Ground-state phase diagram of the 3-state Potts model on the centred square lattice

The infinite centred square lattice consists of the integer points (x, y), of type A where x + y is even and B where it is odd, with metric R² = x² + y². Each site has one of 3 colours s, and H = Σ J δ(sᵢ, sⱼ), counting each pair once, with couplings labelled by symmetry class.

class | R² | example | pairs per site
1 | 1 | (0,0) to (1,0), A–B | 2
2 | 2 | (0,0) to (1,1), A–A | 1
2′ | 2 | (1,0) to (0,1), B–B | 1

Bound the ground-state energy per site, E₀, for all real J₁, J₂ and J₂′.

With spatial averages P = ⟨δ(sᵢ, sⱼ)⟩, the energy per site is E = 2J₁P₁ + J₂P₂ + J₂′P₂′. An inequality that holds in every state of a small cluster can be averaged over all the cluster's symmetry images. That makes it a linear constraint on these moments in any configuration, periodic or not. Below, a, b, c, … are the values on a cluster's sites, in order, and brackets give the classes of their pairs.

On the right triangle a (0,0), b (1,0), c (0,1) [ab, ac in class 1; bc in 2′], weights −1, 1, 1 give ⟨Σ N²⟩ = 3 − 4P₁ + 2P₂′ ≥ 1, or L₁ = 1 − 2P₁ + P₂′ ≥ 0. Here N is the total weight of the sites of one colour, and 3 integers with a given sum have the least Σ N² when as equal as possible.
On the right triangle a (0,0), b (1,0), c (1,1) [ab, bc in 1; ac in 2], weights 1, −1, 1 give ⟨Σ N²⟩ = 3 − 4P₁ + 2P₂ ≥ 1, or L₂ = 1 − 2P₁ + P₂ ≥ 0.
On the square a (0,0), b (1,0), c (0,1), d (1,1) [ab, ac, bd, cd in 1; ad in 2; bc in 2′], unit weights give ⟨Σ N²⟩ = 4 + 8P₁ + 2P₂ + 2P₂′ ≥ 4+1+1, or L₃ = −1 + 4P₁ + P₂ + P₂′ ≥ 0.

These, with the obvious P₁ ≥ 0, P₂ ≥ 0, 1 − P₂ ≥ 0, P₂′ ≥ 0 and 1 − P₂′ ≥ 0, enclose a polytope with 8 vertices. As E is linear, its least value at a vertex bounds E₀ from below.

vertex | k with Lₖ = 0 | P₁ | P₂ | P₂′ | E
I | 1, 2 | 1 | 1 | 1 | 2J₁ + J₂ + J₂′
II | – | 0 | 1 | 1 | J₂ + J₂′
III | 1 | 1/2 | 1 | 0 | J₁ + J₂
IV | 2 | 1/2 | 0 | 1 | J₁ + J₂′
V | 1, 2 | 1/2 | 0 | 0 | J₁
VI | 3 | 1/4 | 0 | 0 | J₁/2
VII | 3 | 0 | 1 | 0 | J₂
VIII | 3 | 0 | 0 | 1 | J₂′

Periodic structures realize these:
I: colour 1 everywhere.
II: colour 1 on type A and colour 2 on type B.
III: colour 1 at (1,0); otherwise colour 2, with periods (2,0), (0,2) (4-site √2×√2 cell).
IV: colour 1 at (0,0); otherwise colour 2, with periods (2,0), (0,2) (4-site √2×√2 cell).
V: colour 1 where y ≡ 0 mod 2; otherwise colour 2 (4-site √2×√2 cell).
VI: colour 1 at (1,0); colour 2 at (0,0); otherwise colour 3, with periods (2,0), (0,2) (4-site √2×√2 cell).
VII: colour 1 at (1,0); colour 2 at (0,1); otherwise colour 3, with periods (2,0), (0,2) (4-site √2×√2 cell).
VIII: colour 1 at (0,0); colour 2 at (1,1); otherwise colour 3, with periods (2,0), (0,2) (4-site √2×√2 cell).

As all 8 are realized, the bound is always exact. A realized vertex is a ground state wherever no adjacent vertex (in brackets) is lower, for example:
II: J₁ ≥ 0 (I), J₂′ ≤ 0 (VII), J₂ ≤ 0 (VIII).
III: J₁ + J₂′ ≥ 0 (I), J₂ ≤ 0 (V), J₁ ≤ 0 (VII).
IV: J₁ + J₂ ≥ 0 (I), J₂′ ≤ 0 (V), J₁ ≤ 0 (VIII).
V: J₁ + J₂ + J₂′ ≥ 0 (I), J₂ ≥ 0 (III), J₂′ ≥ 0 (IV), J₁ ≤ 0 (VI).
VI: J₁ ≥ 0 (V), 2J₂ ≥ J₁ (VII), 2J₂′ ≥ J₁ (VIII).
VII: J₂′ ≥ 0 (II), J₁ ≥ 0 (III), J₁ ≥ 2J₂ (VI), J₂′ ≥ J₂ (VIII).
VIII: J₂ ≥ 0 (II), J₁ ≥ 0 (IV), J₁ ≥ 2J₂′ (VI), J₂ ≥ J₂′ (VII).

The last table starts from the box in which each moment has its own range, and admits the Lₖ by cluster size. It counts the region's vertices and those that a structure realizes. The searches whose results were kept took 0.2 s.

inequalities | vertices | realized | relative volume
none | 8 | 4 | 1.60
up to 3 sites | 8 | 7 | 1.07
up to 4 sites | 8 | 8 | 1.00